One electron on the bare nuclei of C₃H₄N₂O (SMILES Oc1ncc[nH]1)

The 10 nuclei of C₃H₄N₂O are fixed by this idealized Z-matrix, in bohr and degrees:
O1
C2 O1 2.5
N3 C2 2.45 O1 123
C4 N3 2.6 C2 104 O1 180
C5 C4 2.6 N3 111 C2 0
N6 C5 2.6 C4 105 N3 0
H7 O1 1.85 C2 101 N3 0
H8 C4 2.05 N3 121 C2 180
H9 C5 2.05 C4 133 N3 180
H10 N6 1.9 C2 125 O1 0
One nonrelativistic electron in ℝ³ has H = −½Δ − Σ Zᵢ/rᵢ in atomic units. We enclose the deepest levels of this ion, C₃H₄N₂O⁴³⁺.

Bounds are rounded outwards (lower ones down, upper ones up). Percentages come from the printed numbers.

Near a nucleus Z, the other 9 attract by Φ + U₁ + U₂ + …, where the multipole Uₗ has the angular mean square (Mₗrˡ)²/(2l+1), so M₁ is the field. Its 1s level should be near e = −Z²/2 − Φ. Distances are shown rounded, but all sums use them unrounded.
O1: Φ = 6/2.5 + 7/4.35 + 6/6.41 + 6/6.53 + 7/4.45 + 1/1.85 + 1/8.26 + 1/8.39 + 1/5.05 ≈ 8.416, so e ≈ −40.416. The fields, 0.96 from C2, 0.37 from N3, 0.35 from N6, 0.29 from H7 and 5 more, combine to M₁ = 1.89; M₂ = 0.500 and M₃ = 0.211.
C2: Φ = 8/2.5 + 7/2.45 + 6/3.98 + 6/4.12 + 7/2.56 + 1/3.38 + 1/5.93 + 1/6.08 + 1/3.97 ≈ 12.630, so e ≈ −30.630. The fields, 1.3 from O1, 1.2 from N3, 1.1 from N6, 0.38 from C4 and 5 more, combine to M₁ = 0.619; M₂ = 0.857 and M₃ = 0.422.
N3: Φ = 8/4.35 + 6/2.45 + 6/2.6 + 6/4.29 + 7/4.21 + 1/4.19 + 1/4.06 + 1/6.30 + 1/6.002 ≈ 10.470, so e ≈ −34.970. The fields, 1.0 from C2, 0.89 from C4, 0.42 from O1, 0.40 from N6 and 5 more, combine to M₁ = 2.03; M₂ = 0.550 and M₃ = 0.249.
C4: Φ = 8/6.41 + 6/3.98 + 7/2.6 + 6/2.6 + 7/4.13 + 1/6.67 + 1/2.05 + 1/4.27 + 1/5.99 ≈ 10.491, so e ≈ −28.491. The fields, 1.0 from N3, 0.89 from C5, 0.41 from N6, 0.38 from C2 and 5 more, combine to M₁ = 1.84; M₂ = 0.553 and M₃ = 0.261.
C5: Φ = 8/6.53 + 6/4.12 + 7/4.29 + 6/2.6 + 7/2.6 + 1/7.46 + 1/4.19 + 1/2.05 + 1/4.07 ≈ 10.419, so e ≈ −28.419. The fields, 1.0 from N6, 0.89 from C4, 0.38 from N3, 0.35 from C2 and 5 more, combine to M₁ = 1.87; M₂ = 0.549 and M₃ = 0.254.
N6: Φ = 8/4.45 + 6/2.56 + 7/4.21 + 6/4.13 + 6/2.6 + 1/5.81 + 1/6.13 + 1/4.08 + 1/1.9 ≈ 10.671, so e ≈ −35.171. The fields, 0.91 from C2, 0.89 from C5, 0.40 from O1, 0.40 from N3 and 5 more, combine to M₁ = 1.68; M₂ = 0.570 and M₃ = 0.263.

Cutting space into disjoint balls and their exterior, with Neumann conditions, lowers every level. For a nucleus alone in a ball of radius d, the slopes of hydrogen's regular s and p solutions at Zd give floors, in units of Z²: O (d = 0.7) has its first two levels above −0.503×64 and −0.181×64; N (d = 0.8) has its first two levels above −0.503×49 and −0.181×49; C (d = 0.8) has its first two levels above −0.509×36 and −0.193×36; H (d = 0.5) has no level under −3.056. In C2's ball the others attract by at most Σ Z/(distance − 0.8) ≈ 8/1.7 + 7/1.65 + 6/3.18 + 6/3.32 + 7/1.76 + 1/2.58 + 1/5.13 + 1/5.28 + 1/3.17, which rounds up to 17.7. The exterior's potential is harmonic, so it is lowest on some ball's surface. For each ball, here are that attraction, the floors under its first two levels, and the floor under the potential on its surface.
ball | others | first | second | surface
O1 | 10.6 | −42.8 | −22.2 | −22.1
C2 | 17.7 | −36.1 | −24.7 | −25.2
N3 | 14.0 | −38.7 | −22.9 | −22.8
C4 | 14.1 | −32.5 | −21.1 | −21.6
C5 | 14.0 | −32.4 | −21.0 | −21.5
N6 | 14.4 | −39.1 | −23.3 | −23.2
H7 (the worst H) | 13.5 | −16.6 | – | −15.5
So at most 6 levels lie under ρ = −25.2, set by C2's surface, and the ground energy is at least −42.8, against −968 for the united atom.

With that count, Temple's lower bound lies about σ²/(−25.2 − e) under the energy of a trial function with variance σ². A plain 1s has σ² ≈ M₁²/Z² + 9M₂²/2Z⁴ + 45M₃²/Z⁶. The factor 1 + Σ Uₗ(1/(lZ²) + r/((l+1)Z)), over l ≤ L, cancels those multipoles and gains about 9M₁²/4Z⁴ + 15M₂²/2Z⁶ + 525M₃²/8Z⁸.
O1: σ² ≈ 1.89²/64 + 0.500²/910 + 0.211²/5825 ≈ 0.056, and with every remainder bounded it is at most 0.057, costing 0.057/15.2 = 0.0038. Polarizing gains 0.0020 + 7.2×10⁻⁶ + 1.7×10⁻⁷, and leaves σ² ≤ 0.00043, 4.2×10⁻⁵, 3.2×10⁻⁵ for L = 1, 2, 3.
C2: σ² ≈ 0.619²/36 + 0.857²/288 + 0.422²/1037 ≈ 0.013, and with every remainder bounded it is at most 0.014, costing 0.014/5.43 = 0.0026. Polarizing gains 0.00067 + 0.00012 + 7.0×10⁻⁶, and leaves σ² ≤ 0.0030, 0.00023, 3.3×10⁻⁵ for L = 1, 2, 3.
N3: σ² ≈ 2.03²/49 + 0.550²/534 + 0.249²/2614 ≈ 0.085, and with every remainder bounded it is at most 0.086, costing 0.086/9.77 = 0.0088. Polarizing gains 0.0039 + 1.9×10⁻⁵ + 7.1×10⁻⁷, and leaves σ² ≤ 0.00085, 0.00016, 0.00012 for L = 1, 2, 3.
C4: σ² ≈ 1.84²/36 + 0.553²/288 + 0.261²/1037 ≈ 0.095, and with every remainder bounded it is at most 0.096, costing 0.096/3.29 = 0.029. Polarizing gains 0.0059 + 4.9×10⁻⁵ + 2.7×10⁻⁶, and leaves σ² ≤ 0.0019, 0.00039, 0.00031 for L = 1, 2, 3.
C5: σ² ≈ 1.87²/36 + 0.549²/288 + 0.254²/1037 ≈ 0.098, and with every remainder bounded it is at most 0.099, costing 0.099/3.22 = 0.031. Polarizing gains 0.0061 + 4.8×10⁻⁵ + 2.5×10⁻⁶, and leaves σ² ≤ 0.0019, 0.00040, 0.00032 for L = 1, 2, 3.
N6: σ² ≈ 1.68²/49 + 0.570²/534 + 0.263²/2614 ≈ 0.058, and with every remainder bounded it is at most 0.059, costing 0.059/9.97 = 0.0059. Polarizing gains 0.0026 + 2.1×10⁻⁵ + 7.9×10⁻⁷, and leaves σ² ≤ 0.00084, 9.2×10⁻⁵, 6.0×10⁻⁵ for L = 1, 2, 3.

Lehmann's method treats the 6 functions together: if (H−λ)(H−ρ) is negative on the span of m of them, m levels lie between λ and ρ. Terms between sites are bounded by Cauchy–Schwarz. This and Ritz's upper bounds take 0.7 s of interval arithmetic. The table has each level's enclosure without polarization, its widths before rounding as L grows, and the best enclosure.
level | near | L=0 | widths at L=1, 2, 3 | best | width/Φ
1 | O1 | [−40.4194, −40.4156] | 3×10⁻⁵, 3×10⁻⁶, 2×10⁻⁶ | [−40.417615, −40.417612] | 4×10⁻⁵%
2 | N6 | [−35.1765, −35.1705] | 8×10⁻⁵, 8×10⁻⁶, 5×10⁻⁶ | [−35.173219, −35.173213] | 6×10⁻⁵%
3 | N3 | [−34.9793, −34.9704] | 8×10⁻⁵, 1×10⁻⁵, 1×10⁻⁵ | [−34.97438, −34.97436] | 0.0002%
4 | C2 | [−30.6321, −30.6295] | 0.0005, 4×10⁻⁵, 7×10⁻⁶ | [−30.630313, −30.630304] | 7×10⁻⁵%
5 | C4 | [−28.521, −28.491] | 0.0006, 0.0001, 0.0001 | [−28.4976, −28.4974] | 0.002%
6 | C5 | [−28.450, −28.418] | 0.0006, 0.0001, 0.0001 | [−28.4251, −28.4249] | 0.002%

The N levels spread over at least 0.198, from N6 up to N3. The C levels spread over at least 2.20, from C2 up to C5. To more digits C5's e is in [−28.4188571, −28.4188570], so level 6 lies between 0.00604 and 0.00625 below it. The balls' −42.8 was 5.9% too low.